Frustrating spins 1/2 on a 13-site fragment of the face-centred cubic lattice

All 13 sites have spin s = 1/2. H = Σ J Sᵢ·Sⱼ over 24 bonds:
J = 1 on 1–2, 1–5, 1–7, 2–8, 2–9, 3–8, 4–9, 5–8, 5–11, 6–8, 7–9, 7–11, 9–10, 11–12, 11–13
J = x on 2–5, 2–7, 3–6, 4–10, 5–7, 8–9, 8–11, 9–11, 12–13
As x rises from 0, bound the first point x* at which the ground state's total spin changes.

Bounds are rounded outwards (lower ones down, upper ones up), and the intercepts and slopes of the states' lines are rounded up. Percentages come from the printed bounds.

Write H = A + xB. For x ≤ 0, Lieb–Mattis applies to the sublattices {1,8,9,11} and {2…7,10,12,13}, of spins 4×1/2 = 2 and 9×1/2 = 9/2, so S = 5/2. Let E be the lowest energy with S = 5/2, and F that of the other 6 sectors. Certified diagonalization (0.2 s) gives, at x = 0:
S | multiplets | energy ≥ | slope ⟨B⟩ ≤
1/2 | 429 | −4.970 | 1.480
3/2 | 572 | −5.278 | 1.691
5/2 | 429 | −5.507 | 1.865
7/2 | 208 | −4.021 | 1.943
9/2 | 65 | −1.978 | 2.024
11/2 | 12 | 0.661 | 2.251
The one sector left out has energy ≥ 3.749.

Split B into solvable pieces, with S(…) summing spins:
  0.5 S(2,5,7)² ≥ 0.5×(1/2)×(3/2) = 0.375
  0.5 S(8,9,11)² ≥ 0.5×(1/2)×(3/2) = 0.375
  S₃·S₆ ≥ −(1/2)×(1/2 + 1) = −0.75; likewise S₄·S₁₀ and S₁₂·S₁₃
Subtract the squares' s(s+1) terms, 3×0.75 = 2.25. So B ≥ 0.375 + 0.375 − 3×0.75 − 2.25 = −3.75. By Weyl, F ≥ −5.278 − 3.75x while E's state at x = 0 gives E ≤ −5.506 + 1.865x, so x* ≥ 0.228/5.615 ≥ 0.0406.

E and F are concave, so they lie above their chords and below their states' lines ⟨A⟩ + x⟨B⟩. The spin holds while one of E's lines is under F's chords, and has changed once one of F's lines is under E's chords. A coarse scan first finds the spin changed at x = 1, so start there.
x = 1: E ≥ −3.957 with line −5.003 + 1.048x, and F ≥ −5.367 (S = 1/2) with line −1.616 − 3.749x.
  −5.506 + 1.865x minus F's chord is −0.228 at 0 and 1.726 at 1, so x* ≥ 1×0.228/1.954 ≥ 0.11.
  −1.616 − 3.749x minus E's chord is 3.891 at 0 and −1.408 at 1, so x* ≤ 1×3.891/5.299 ≤ 0.74.
x = 0.5: E ≥ −4.635 with line −5.432 + 1.595x, and F ≥ −4.59 (S = 3/2) with line −4.788 + 0.399x.
  [0, 0.5] is safe: at worst, at 0.5, −4.634 < −4.590.
  −5.432 + 1.595x minus F's chord is −0.0445 at 0.5 and 1.53 at 1, so x* ≥ 0.5 + 0.5×0.0445/1.5745 ≥ 0.514.
  −4.788 + 0.399x minus E's chord is 0.0465 at 0.5 and −0.432 at 1, so x* ≤ 0.5 + 0.5×0.0465/0.4785 ≤ 0.549.
x = 0.57: E ≥ −4.525 with line −5.403 + 1.541x, and F ≥ −4.567 (S = 3/2) with line −4.717 + 0.266x.
  −5.432 + 1.595x minus F's chord is −0.0445 at 0.5 and 0.04415 at 0.57, so x* ≥ 0.5 + 0.07×0.0445/0.08865 ≥ 0.5351.
  −4.717 + 0.266x minus E's chord is 0.051 at 0.5 and −0.04038 at 0.57, so x* ≤ 0.5 + 0.07×0.051/0.09138 ≤ 0.5391.
x = 0.537: E ≥ −4.5763 with line −5.4177 + 1.567x, and F ≥ −4.5761 (S = 3/2) with line −4.7541 + 0.3317x.
  [0.5, 0.537] is safe: at worst, at 0.537, −4.5762 < −4.5761.
  −5.4177 + 1.567x minus F's chord is −0.000121 at 0.537 and 0.04249 at 0.57, so x* ≥ 0.537 + 0.033×0.000121/0.042611 ≥ 0.5370.
  −4.7541 + 0.3317x minus E's chord is 0.0003229 at 0.537 and −0.040031 at 0.57, so x* ≤ 0.537 + 0.033×0.0003229/0.0403539 ≤ 0.5373.

So 0.5370 ≤ x* ≤ 0.5373. The width is 0.056% of the lower end, and Weyl's bound reached 7.6% of that end. To first order in x, S = 3/2 would cross at (−5.278 + 5.507)/(1.865 − 1.691) ≈ 1.32. Classical spins start to cant near 0.461. Further diagonalization finds a ground state with S = 3/2 at x = 0.539; S = 1/2 at x = 1, 1.5, 2, 3, 5 and 10.